Bazley's bounds for two electrons on a sphere

Two electrons on the surface of a sphere in ℝ³ have H = −½(∇₁² + ∇₂²) + V, with V = 1/r along the chord r, for unit radius. For a radius of 1 bohr the energy is E hartree. E is the third level of symmetry ³Dᵉ, whose states are functions of r times x₁y₁ − x₂y₂.

Bounds are rounded outwards (lower ones down, upper ones up). Gaps and other percentages come from the printed numbers.

Write the state as f(r) times the free state with orbital momenta 0 and 2. On f, H = 3 + K + V, and means ⟨…⟩ have the weight r³(4 − r²) on [0, 2]. Here Krᵏ = ¼k(k + 6) rᵏ − k(k + 2) rᵏ⁻², so Kr² = −8 + 4r² and Kr⁴ = −24r² + 10r⁴. ⟨Krᵏ⟩ = 0 and ⟨r⟩ = 48/35 give ⟨r²⟩ = 2, ⟨r³⟩ = 64/21, ⟨r⁴⟩ = 24/5, ⟨r⁵⟩ = 256/33, ⟨r⁶⟩ = 64/5, ⟨r⁷⟩ = 3072/143, ⟨r⁸⟩ = 256/7 and ⟨r⁹⟩ = 4096/65.

K has eigenfunctions f₀ = 1, f₁ = 1 − (1/2)r² and f₂ = 1 − (5/4)r² + (5/16)r⁴, at 0, 4 and 10, and ⟨f₁²⟩ = ⟨1 − r² + (1/4)r⁴⟩ = 1 − 2 + 6/5 = 1/5 and ⟨f₂²⟩ = ⟨1 − (5/2)r² + (35/16)r⁴ − (25/32)r⁶ + (25/256)r⁸⟩ = 1 − 5 + 21/2 − 10 + 25/7 = 1/14. If P projects on the first n, Schwarz's inequality gives Bazley's V ≥ P(PV⁻¹P)⁻¹P. K plus this smaller operator is an n × n matrix with all other levels untouched, so its levels are lower bounds. V⁻¹ = r needs
⟨f₀|r|f₀⟩ = ⟨r⟩ = 48/35
⟨f₀|r|f₁⟩ = ⟨r − (1/2)r³⟩ = 48/35 − 32/21 = −16/105
⟨f₁|r|f₁⟩ = ⟨r − r³ + (1/4)r⁵⟩ = 48/35 − 64/21 + 64/33 = 304/1155
⟨f₀|r|f₂⟩ = ⟨r − (5/4)r³ + (5/16)r⁵⟩ = 48/35 − 80/21 + 80/33 = −16/1155
⟨f₁|r|f₂⟩ = ⟨r − (7/4)r³ + (15/16)r⁵ − (5/32)r⁷⟩ = 48/35 − 16/3 + 80/11 − 480/143 = −688/15015
⟨f₂|r|f₂⟩ = ⟨r − (5/2)r³ + (35/16)r⁵ − (25/32)r⁷ + (25/256)r⁹⟩ = 48/35 − 160/21 + 560/33 − 2400/143 + 80/13 = 464/5005.
Normalized, V⁻¹ ≈ [[1.371, −0.3407, −0.05183], [−0.3407, 1.316, −0.3834], [−0.05183, −0.3834, 1.298]], which is inverted before rounding.
For n = 3, inverting and adding K gives [[0.791, 0.234, 0.101], [0.234, 4.901, 0.275], [0.101, 0.275, 10.856]], with third eigenvalue 10.870 < 18, so E − 3 ≥ 10.869.

Rayleigh–Ritz in the same functions gives upper bounds. Here are the bounds on E − 3, with gaps relative to V's shift of this level, about 1.05.
n | lower | upper | gap
3 | 10.869 | 11.082 | 20%
4 | 10.977 | 11.053 | 7.2%
8 | 11.0367 | 11.0463 | 0.91%
16 | 11.0446 | 11.0460 | 0.13%
32 | 11.04575 | 11.04594 | 0.018%
The last step divides the gap by 0.13/0.018 ≈ 7.2 ≈ 2^2.8, and 95% of the rest is the lower bound's, measured from the middle of the final enclosure. Even functions miss the cusp f′(0)/f(0) = 1/3. Inner projections and Rayleigh–Ritz on 8 powers of r, odd ones included (30 ms), give 11.04593011019 ≤ E − 3 ≤ 11.04593011058. Altogether 14.04593011019 ≤ E ≤ 14.04593011058.